Stretching zero-point energy of trifluoroamine

Consider the 3 bonds of trifluoroamine (SMILES FN(F)F), leaving out all other motion: 1, 2 and 3 are N–F (1.378 Å, a = 2.18 Å⁻¹). With Δrᵢ a bond's extension and aᵢ its Morse parameter, let xᵢ = aᵢΔrᵢ ∈ ℝ, pᵢ = −i∂/∂xᵢ and yᵢ = 1 − exp(−xᵢ). Wilson's kinetic matrix and B3LYP/def2-TZVPP force constants, rounded and without couplings under 0.4%, give symmetric matrices g and f. In cm⁻¹, H = p·gp + y·fy, with

p·gp = 9.94(p₁² + p₂² + p₃²) − 2.4(p₁p₂ + p₁p₃ + p₂p₃),
y·fy = 22000(y₁² + y₂² + y₃²) + 9800(y₁y₂ + y₁y₃ + y₂y₃).

Bound its lowest eigenvalue E. All claims are about this model, not about experiment.

Bounds, including any figure marked "at least" or "at most", are rounded outwards (lower ones down, upper ones up); within lower bounds, ε and d·η/2 are rounded up, and the bonds' energies down, while the full N is shrunk slightly. The percentages below come from the printed numbers.

Uncoupled, each bond would be a Morse oscillator with energy √(gᵢᵢfᵢᵢ) − gᵢᵢ/4, in all 3·465.147 = 1395.441. Since |2gᵢⱼpᵢpⱼ| ≤ ε(gᵢᵢpᵢ² + gⱼⱼpⱼ²) for ε = |gᵢⱼ|/√(gᵢᵢgⱼⱼ), and likewise for f, paying for the cross terms leaves the shares (0.758, 0.758, 0.758) of the gᵢᵢ and (0.554, 0.554, 0.554) of the fᵢᵢ. So E ≥ 3·301.15 = 903.45, and with one quantum in bond 1 the next level is at least 1494.45.

Completing a square with any vector field F(x) gives p·gp ≥ div F − F·g⁻¹F. Take F = N(y − η) for a matrix N with diagonal d, so that div F = Σdᵢ(1 − yᵢ), and put η = f⁻¹d/2. What remains is a quadratic form, and

E ≥ tr N − d·η/2 whenever f − Nᵀg⁻¹N ⪰ 0.

For N = diag(436.4, 436.4, 436.4) that matrix has the pivots 2180, 8.80, 6.60, and E ≥ 1309.2 − 4.50. The choice N = √(gf) makes the matrix vanish. Its trace is half the sum of the harmonic frequencies 872.9, 872.9, 979.3, which before their rounding is at least 1362.57. It has d = (454.19, 454.19, 454.19) and η = (0.00714, 0.00714, 0.00714), whose unrounded values give d·η/2 ≤ 4.87. A rounded version that passes the test exactly is N = [454.18, 17.74, 17.74; 17.74, 454.18, 17.74; 17.74, 17.74, 454.18], which gives 1357.67.

From above, take the product of exp(−bᵢ(1 − mᵢ)xᵢ + bᵢyᵢ), with b = (47.05, 47.05, 47.05) and means ⟨y⟩ = m = (0.00735, 0.00735, 0.00735). Its energy is 696.36 (kinetic) + 696.23 (variances) + 5.15 (m·fm). Ritz's method multiplies it by polynomials in y. Each distance below is to the best opposite bound, 1357.869 or 1357.886, relative to the anharmonic correction 4.87.

method | bound | distance | time
N diagonal | ≥ 1304.70 | 1090% | 20 ms
N full (9 entries) | ≥ 1357.70 | 3.8% | 5 ms
degree 0 (1 function) | ≤ 1397.8 | 820% | 30 ms
degree 2 (10 functions) | ≤ 1359.7 | 38% | 20 ms
degree 4 (35 functions) | ≤ 1357.99 | 2.5% | 20 ms
degree 6 (84 functions) | ≤ 1357.891 | 0.45% | 30 ms
degree 8 (165 functions) | ≤ 1357.886 | 0.35% | 40 ms

Temple's inequality, with the variance 2.156 at degree 8 and the next level's bound 1494.45, gives E ≥ 1357.869. That beats the full N. So 1357.869 ≤ E ≤ 1357.886 for trifluoroamine, and the uncoupled value is too high by at least 37.

Relative to the diagonal, bonds 1 and 2 are coupled by −0.121 in g and 0.223 in f, and their y's have correlation −0.152 in the Ritz state. Ignoring it in every pair costs at most 54 from below (N diagonal) and at most 40 from above (a product).

Gaps and ratios use the printed bounds unless stated. Intermediate decimals and uncertified values are each rounded from full precision. The final lower bound is from Temple's inequality. The rounded N that is printed proves less.